Two-sided bounds for a Dirac particle in a Coulomb potential with a Gaussian well

In the continuum in three dimensions (ħ = c = 1, unit mass), the radial Dirac equations are G′ + κG/r = (1 + E − V)F and F′ − κF/r = (1 − E + V)G, with V = −0.8/r − 0.3e^(−0.05r²). The less singular solution is taken at r = 0. Bound the lowest level above −1 for κ = −1 (1s1/2), κ = −2 (2p3/2) and κ = 1 (2p1/2). Errors are relative to the binding energy 1 − E.

Bounds are rounded outwards (lower ones down, upper ones up). Errors come from the printed numbers.

Eliminating F shows that Q = ∫[(G′ + κG/r)²/(1 + E − V) + (1 − E + V)G²] dr vanishes on an eigenfunction. Its denominator is positive for E > −1, as V ≤ 0. Completing the square with any guess y(r) for −F/G gives Q ≥ ∫(1 + y²)(L − E)G² dr, where L = V + (1 − y² + y′ − 2κy/r)/(1 + y²). So E ≥ inf L. Since Q falls as E rises, any G with Q < 0 at a trial energy under 1 puts a level below it (Talman's minimax). Averages are taken in G². From a simple start, and with coefficients from convex optimization, each step adds the term that does best and can be rounded and proved in interval arithmetic, with near ties going to the shorter formula. A few of the others, picked by rank, are compared with it, using unrounded and uncertified optima. The tables give L at a few radii, the lower bound's error, and the time to round and prove it. Errors are measured from the middle of a validated node count's interval.

Take κ = −1 (1s1/2).
1. With y = 0.51, L = V + (0.7399 + 1.02/r)/1.2601 ≥ 0.307, tightest at r ≈ 0.68.
2. Adding r/√(25 + r²) removes 68% of the error. That gain would be 93% as large with r/(25 + r²) and 32% with e^(−2r). With y = 0.5 + 0.13r/√(25 + r²), y′ + 2y/r = 1/r + 0.13(75 + 2r²)/(25 + r²)^(3/2) and L ≥ 0.3235, tightest at r ≈ 1.3.
3. Adding r e^(−0.5r) removes 78% of the error. That gain would be 97% as large with r/(5 + r) and 68% with r/(0.5 + r). With y = 0.501 + 0.209r/√(25 + r²) − 0.0283r e^(−0.5r), y′ + 2y/r = 1.002/r + 0.209(75 + 2r²)/(25 + r²)^(3/2) + 0.01415(r − 6)e^(−0.5r) and L ≥ 0.3295, tightest at r ≈ 0.34, 1.4 and ∞.
A node count gives 0.331145 < E < 0.331146.
step | L(0.1) | L(0.47) | L(1.1) | L(2) | L(4) | error | time
1 | 0.382 | 0.311 | 0.313 | 0.346 | 0.455 | 3.6% | 20 ms
2 | 0.3424 | 0.3324 | 0.3240 | 0.3297 | 0.3867 | 1.1% | 40 ms
3 | 0.3337 | 0.3298 | 0.3298 | 0.3307 | 0.3553 | 0.25% | 0.1 s
G = r e^(−1.2r) has ⟨V⟩ ≈ −1.23226 and ⟨1.2²/(1.361 − V)⟩ ≈ 0.59283, whose sum is below −0.639, so E ≤ 0.361 (4.5%). G = r^0.62 e^(−0.91r) has ⟨V⟩ ≈ −1.4458563 and ⟨(0.38/r + 0.91)²/(1.33136 − V)⟩ ≈ 0.7772159, whose sum is below −0.66864, so E ≤ 0.33136 (0.032%). The Schrödinger equation gives about 0.4289, rest mass included, which these bounds exclude even without the node count.

Take κ = −2 (2p3/2).
1. With y = 0.33, L = V + (0.8911 + 1.32/r)/1.1089 ≥ 0.739, tightest at r ≈ 2.6.
2. Adding r e^(−r) removes 73% of the error. That gain would be 94% as large with r/(100 + r²). With y = 0.363 − 0.26r e^(−r), y′ + 4y/r = 1.452/r + 0.26(r − 5)e^(−r) and L ≥ 0.7662, tightest at r ≈ 2.9 and ∞.
3. Adding r e^(−0.1r) removes 49% of the error. That gain would be 97% as large with r/(100 + r²). With y = 0.3 − 0.186r e^(−r) + 0.0266r e^(−0.1r), y′ + 4y/r = 1.2/r + 0.186(r − 5)e^(−r) + 0.00266(50 − r)e^(−0.1r) and L ≥ 0.771, tightest at r ≈ 1.1, 3.2 and 15.
A node count gives 0.776009 < E < 0.776010.
step | L(0.9) | L(1.9) | L(3.1) | L(4.8) | L(8) | error | time
1 | 0.949 | 0.759 | 0.744 | 0.790 | 0.840 | 17% | 10 ms
2 | 0.7901 | 0.7682 | 0.7666 | 0.7859 | 0.8164 | 4.4% | 50 ms
3 | 0.7755 | 0.7754 | 0.7712 | 0.7806 | 0.7910 | 2.2% | 0.1 s
G = r² e^(−0.75r) has ⟨V⟩ ≈ −0.4757507 and ⟨0.75²/(1.7764 − V)⟩ ≈ 0.2521469, whose sum is below −0.2236, so E ≤ 0.7764 (0.17%). G = r^2.13 e^(−0.796r) has ⟨V⟩ ≈ −0.4758836 and ⟨(0.13/r − 0.796)²/(1.7762 − V)⟩ ≈ 0.2520765, whose sum is below −0.2238, so E ≤ 0.7762 (0.085%).

Take κ = 1 (2p1/2).
1. With y = −0.5, L = V + (0.75 + 1/r)/1.25 ≥ 0.3, tightest at r = 0.
2. Adding 1/(1 + r) removes 93% of the error. That gain would be 94% as large with r/√(4 + r²). With y = 0.439 − 1.95/(1 + r), y′ − 2y/r = −0.878/r + 1.95(2 + 3r)/(r(1 + r)²) and L ≥ 0.676, tightest at r ≈ 1.5 and ∞.
3. Adding r/(10 + r) removes 53% of the error. That gain would be 98% as large with 1/(5 + r). With y = 0.54 − 2.18/(1 + r) − 0.13r/(10 + r), y′ − 2y/r = −1.08/r + 2.18(2 + 3r)/(r(1 + r)²) + 0.26(5 + r)/(10 + r)² and L ≥ 0.69, tightest at r ≈ 0.70 and 2.7.
A node count gives 0.70227 < E < 0.70228.
step | L(0.3) | L(1.1) | L(2.2) | L(3.7) | L(6) | error | time
1 | 0.301 | 0.318 | 0.364 | 0.449 | 0.550 | 135% | 8 ms
2 | 0.846 | 0.678 | 0.680 | 0.707 | 0.754 | 8.8% | 80 ms
3 | 0.764 | 0.697 | 0.693 | 0.699 | 0.735 | 4.1% | 0.2 s
G = r² e^(−0.95r) has ⟨V⟩ ≈ −0.58977 and ⟨(3/r − 0.95)²/(1.716 − V)⟩ ≈ 0.30532, whose sum is below −0.284, so E ≤ 0.716 (4.6%). G = r^1.25 e^(−0.668r) has ⟨V⟩ ≈ −0.637641 and ⟨(2.25/r − 0.668)²/(1.7058 − V)⟩ ≈ 0.343373, whose sum is below −0.2942, so E ≤ 0.7058 (1.2%).

Without the node counts, the best bounds above put E(−2) − E(−1) between 0.4396 and 0.4467, and E(1) − E(−2) between −0.087 and −0.065, which fixes the sign of this spin–orbit splitting.